Moment hierarchy for a compass–Heisenberg-type model on the doubled diamond lattice, K = (1, 1), J = 0.2

Spins 1/2 with Pauli matrices σ = (X, Y, Z) sit on the infinite doubled diamond lattice (two copies, or layers, joined site by site). Its 3D cell has four sites (A1 to A4), and A2(0,0,−1) is A2 shifted by (0,0,−1) cells. Each cell's ten bonds form two symmetry classes:
class 1, K₁ = 1: x-bonds A1–A2, A1–A2(0,0,−1), A3–A4(−1,0,0), A3–A4(0,−1,0); y-bonds A1–A2(1,0,0), A1–A2(0,1,0), A3–A4, A3–A4(0,0,1) (in a layer, making separate nets)
class 2, K₂ = 1: z-bonds A1–A4, A2–A3 (rungs, making dimers)
H = Σ K σᵞᵢσᵞⱼ + J Σ σᵢ·σⱼ counts each bond once, with J = 0.2. Here γ is the bond's own axis. Bound the ground-state energy per site, e.

Bounds and proved ranges are rounded outwards (lower ends down, upper ends up). Gaps and percentages come from the printed numbers.

Let k₁, k₂ be the means of ⟨σᵞσᵞ⟩ over each class and c₁, c₂ those of ⟨σ·σ⟩ over each class. Then e = 2k₁ + 0.5 k₂ + 0.4 c₁ + 0.1 c₂. A symmetry that permutes the bonds' axes permutes X, Y and Z with them, by a rotation that includes time reversal if the permutation is odd. One bond is diagonal in Bell states, with levels −1.6, −0.8, 1.2, 1.2. Term by term, e ≥ −(5/2) × 1.6 = −4.0000.

Any state bounds e from above. These repeat a unit along the given cell vectors, perhaps with commuting or disjoint gates on top, so that interval arithmetic can evaluate them on the infinite lattice.
optimized unit | repeated by | e ≤
four unentangled spins | (1,0,0) (0,1,0) (0,0,1) | −1.5 + 10⁻⁶
four spins with 10 commuting gates exp(−iθSᶻSᶻ), one a bond, in local axes | (1,0,0) (0,1,0) (0,0,1) | −1.7627
one 12-site cluster | (1,1,1) (1,0,−1) (1,−1,0) | −1.6860
one 12-site cluster joined by three 4-site gates | (1,1,1) (1,0,−1) (1,−1,0) | −1.7600

The matrix ⟨P†Q⟩ over any list of operators is positive semidefinite in every state. A ground state averaged over symmetries keeps its energy, so entries can be equated under translations and 32 point operations, and many vanish or coincide by spin symmetries and time reversal. Optimizing over the remaining entries, or moments, is a semidefinite program, whose dual certificate is verified in interval arithmetic. The list is centred on A1, with 1 included, and reach is the sum of an operator's sites' distances from the centre, in bonds. For example, with A1, A2, A2(1,0,0), A4 as sites 0 to 3, the matrix's real part includes
P \ Q | X₀ | X₁ | X₂ | iZ₀Y₂ | iZ₀Y₃
X₀ | 1 | k₁ | ⟨X₀X₂⟩ | k₁ | ⟨Y₀Y₃⟩
X₁ | k₁ | 1 | ⟨X₁X₂⟩ | 0 | 0
X₂ | ⟨X₀X₂⟩ | ⟨X₁X₂⟩ | 1 | −⟨Z₀Z₂⟩ | 0
iZ₀Y₂ | k₁ | 0 | −⟨Z₀Z₂⟩ | 1 | ⟨Y₂Y₃⟩
iZ₀Y₃ | ⟨Y₀Y₃⟩ | 0 | 0 | ⟨Y₂Y₃⟩ | 1

rung | operators added (how many) | moments | e ≥ | relative gap to −1.7627 | uncertified k₁, k₂, c₁, c₂ | seconds
1 | X, Y, Z to reach 1 (18); H's own bond strings to reach 1 (15) | 12 | −2.1245 | 21% | −0.60, −0.42, −1.43, −1.52 | <0.1
2 | X, Y, Z to reach 2 (66); H's own bond strings to reach 3 (75) | 266 | −2.1245 | 21% | −0.60, −0.42, −1.43, −1.52 | <0.1
3 | other Pauli strings on bonds to reach 1 (30) | 266 | −1.9628 | 11% | −0.57, −0.33, −1.31, −1.46 | <0.1
4 | products of spins two steps apart to reach 2 (234) | 1065 | −1.9186 | 8.8% | −0.56, −0.32, −1.23, −1.38 | 0.9
5 | three-spin products to reach 2 (270) | 1065 | −1.9031 | 8.0% | −0.55, −0.32, −1.24, −1.35 | 1
6 | X, Y, Z to reach 3 (174); other Pauli strings on bonds to reach 3 (150); three-spin products to reach 3 (810) | 3476 | −1.8444 | 4.6% | −0.54, −0.29, −1.21, −1.34 | 23
Three-spin products live on connected triples.

Starting from rung 5's −1.9031, each group of operators is either dropped or extended by one shell, and the extensions' gains were used to choose rung 6:
operators | e ≥ if dropped | next reach (how many) | moments | e ≥ if extended
X, Y, Z | −1.9031 | 3 (174) | 1920 | −1.8703
H's own bond strings | −1.9122 | 5 (255) | 2799 | −1.8865
other Pauli strings on bonds | −1.9031 | 3 (150) | 1746 | −1.8729
products of spins two steps apart | −1.9423 | not run | – | –
three-spin products | −1.9186 | 3 (810) | 1746 | −1.8593
Dropping products of spins two steps apart costs most, 0.0392 or 28% of that rung's gap. Of the extensions that were run, that of three-spin products gains most, 0.0438 or 31% of that rung's gap. Adding other Pauli strings on bonds gained 0.1617 at first, but none of that is lost by dropping them now.

Rung 6 raises the −4.0000 found by hand to −1.8444, with a separate certificate that isn't printed. So −1.8444 ≤ e ≤ −1.7627, which is 0.2627 to 0.3444 below the unentangled state's −1.5. Diagonalizing 16 sites with periods (1,1,1) (1,−1,1) (1,−1,−1) gives an uncertified −1.8714, which the lower bound rules out for the infinite lattice. Minimizing and maximizing a mean under rung 5 and e ≤ −1.7627 bounds it too.
symmetry-averaged mean | rung 6, uncertified | best trial state | proved range
k₁ | −0.541 | −0.529 | −0.620 to −0.395
k₂ | −0.286 | −0.216 | −0.663 to 0.037
c₁ | −1.211 | −1.162 | not run
c₂ | −1.343 | −1.314 | −2.110 to 0.278

At other values of J, rung 5 and a state with commuting gates, its repeating unit and angles chosen afresh for each row, give these bounds, beside the rung's uncertified means:
J | e ≥ | e ≤ | relative gap | k₁ | k₂ | c₁ | c₂
−0.4 | −1.4827 | −1.3810 | 7.4% | −0.39 | −0.56 | 0.56 | −0.16
−0.2 | −1.3348 | −1.1972 | 11% | −0.54 | −0.34 | 0.23 | −0.04
0 | −1.3399 | −1.1763 | 14% | −0.59 | −0.31 | −0.59 | −0.31
0.4 | −2.5470 | −2.3627 | 7.8% | −0.54 | −0.33 | −1.28 | −1.38
0.6 | −3.2017 | −2.9671 | 7.9% | −0.53 | −0.34 | −1.30 | −1.38
1 | −4.5218 | −4.1804 | 8.2% | −0.52 | −0.35 | −1.31 | −1.38